An acceptor in a cubic valence band without spin–orbit coupling

The Luttinger parameters are γ₁ = 1, γ₂ = 0.1 and γ₃ = 0.3. With spin-1 matrices J, in effective atomic units, H = 0.7p² − 0.3Σ_a p_a²J_a² − 0.9Σ_(a<b) p_ap_b(J_aJ_b + J_bJ_a) − 1/r. Enclose E, the lowest level with F_z = L_z + J_z ≡ 1 mod 4 and even parity, in the 3D continuum.

Bounds, including intermediate ones, are rounded outwards (lower ones down, upper ones up), and each ε up to which W ≥ 0 is proved is rounded down; even an exact value may get a small safety margin. Gaps and percentages come from the printed numbers.

The bands' inverse masses are 0.8 and 1.4 along [001], and 0.4 and 2.2 along [111]. The kinetic energy is ½p·Gp for a 9×9 matrix G, whose symmetric choice has eigenvalues −0.1 (×3), 0.5 (×2), 1.7 (×3) and 3.2. The momenta commute, so 0.3iε_abc J_c can be added to G_ab for free, which makes them 0.2 (×5), 1.4 (×3) and 3.8.

The kinetic energy is at least 0.0995p², and the sector's lowest Coulomb level has n = 1, so E ≥ −1/(2·0.199·1²) ≥ −2.5126. From above, the trial function e^(−λr) with nℓ, m, spin = 1s, 0, 1 has ⟨H⟩ = 0.5λ² − λ, and λ = 1 gives E ≤ −0.5.

To prove E ≥ ε, show that H − ε has no negative eigenvalue. For a share t of the kinetic energy, write H − ε = [t(p² + λ²)/2 − 1/r] + W. The bracket is diagonal in the Sturmians, which are Coulomb functions with the common exponent λ and ⟨1/r⟩ = 1. Its entries are tλn − 1, with n = radial nodes + ℓ + 1, so only the first few are negative. W is a sum of squares ‖Xψ‖². Projecting each Xψ on a few Sturmians can only lower it, and leaves a finite matrix (Bazley–Fox).

Take t = 0.19, λ = 3.6 and ε = −1.2313, so that W = ½p·(G − 0.19)p + 0.0001. Drop the last term, which is positive. Let c₁ to c₇ be ψ's coefficients on (nℓ, m, spin) = (1s, 0, 1), (2s, 0, 1), (3s, 0, 1), (3d, 2, −1), (3d, 1, 0), (3d, 0, 1), (3d, −2, −1). The bracket is nonnegative on all others, and on these it gives
  −0.316c₁² + 0.368c₂² + 1.052c₃² + 1.052c₄² + 1.052c₅² + 1.052c₆² + 1.052c₇².
Projected on n ≤ 2, the term in p·(G − t)p adds
  1.094(c₁ − (√3/3)c₃ + (80/81)c₄ − (20√2/27)c₅ + (20√6/243)c₆ − (40/81)c₇)²
  + 1.111(c₄ − 0.3563c₅ + 0.5976c₆ + 0.4799c₇)²
  + 0.2969(c₅ + 1.575c₆ − 1.265c₇)²
  + 0.1004(c₆ − 0.5892c₇)²
  + 0.06524(c₇)².
The sum has the diagonal 0.778, 0.368, 1.42, 3.23, 2.69, 2.33, 2.15. Eliminating c₇ down to c₁ gives the pivots 2.15, 2.24, 2.69, 2.02, 1.18, 0.368, 0.032. With no negative pivots, E ≥ −1.2313.

Now every square is projected on n ≤ N + 1 and ℓ ≤ max ℓ + 1. The upper bound is Rayleigh–Ritz's on n ≤ N, with its own λ, and both are checked in interval arithmetic.
N | max ℓ | functions | λ | t | lower | upper | gap/binding | seconds, given λ
1 | 0 | 1 | 3.5 | 0.19 | −1.18 | −0.50 | 0.87 | 0.1
2 | 1 | 2 | 3 | 0.19 | −1.19 | −0.50 | 0.88 | 0.1
3 | 2 | 7 | 3 | 0.19 | −0.878 | −0.712 | 0.21 | 0.1
5 | 4 | 24 | 3 | 0.18 | −0.812 | −0.764 | 0.061 | 0.2
7 | 5 | 48 | 3 | 0.17 | −0.800 | −0.770 | 0.038 | 0.2
10 | 6 | 124 | 4 | 0.098 | −0.7886 | −0.7804 | 0.010 | 0.2
14 | 7 | 212 | 4 | 0.098 | −0.7862 | −0.7813 | 0.0063 | 0.4
20 | 8 | 500 | 6 | 0.043 | −0.7842 | −0.78313 | 0.0014 | 1
24 | 9 | 640 | 6 | 0.043 | −0.78402 | −0.78315 | 0.0011 | 2
λ and t are only roughly tuned in each row, so a row can do worse than an earlier bound. The binding energy obeys 0.78315 ≤ −E ≤ 0.78402, and relative gaps use its lower end. The earlier lower bounds fall short of the best upper one by 221% (G's least eigenvalue) and 57% (the worked projection).

Keeping only the lowest angular momenta, at N = 14 and the same λ, with t searched afresh:
max ℓ | its weight in ψ at N = 24 (uncertified) | lower | upper
0 | 0.8238 | −1.13 | −0.49
2 | 0.1523 | −0.847 | −0.726
4 | 0.0207 | −0.7931 | −0.772

At N = 14 and λ = 4, a small t leaves more Sturmians with tλn < 1, and a large t makes W ≥ 0 fail sooner:
t | 1/(tλ) | W ≥ 0 is proved up to ε = | lower
0.01 | 25.0 | −0.0800 | none found
0.02 | 12.5 | −0.1600 | none found
0.05 | 5.00 | −0.4000 | −0.7877
0.098 | 2.55 | −0.7840 | −0.7862
0.14 | 1.79 | −1.1200 | −1.121

The best Ritz function's moments (uncertified), with the first trial's in brackets, are ⟨1/r⟩ ≈ 1.57 (1.00), ⟨r⟩ ≈ 1.03 (1.50), ⟨p²⟩ ≈ 3.55 (1.00), ⟨J_z⟩ ≈ 0.747 (1.00) and ⟨J_z²⟩ ≈ 0.920 (1.00).

Other levels, bounded the same way:
sector | level | lower | upper | level − E ≥ | ≤
F_z ≡ 0 mod 4, even | 1 | −0.7842 | −0.7831 | −0.0011 | 0.0010
F_z ≡ 1 mod 4, odd | 1 | −0.27813 | −0.27790 | 0.50502 | 0.50612
F_z ≡ 0 mod 4, odd | 1 | −0.2843 | −0.2826 | 0.4988 | 0.5015

Varying a factor on γ₂ and γ₃:
factor | binding at least | at most
0.3 | 0.51762 | 0.51773
0.6 | 0.57388 | 0.57403
0.9 | 0.70233 | 0.70271
1 | 0.78315 | 0.78402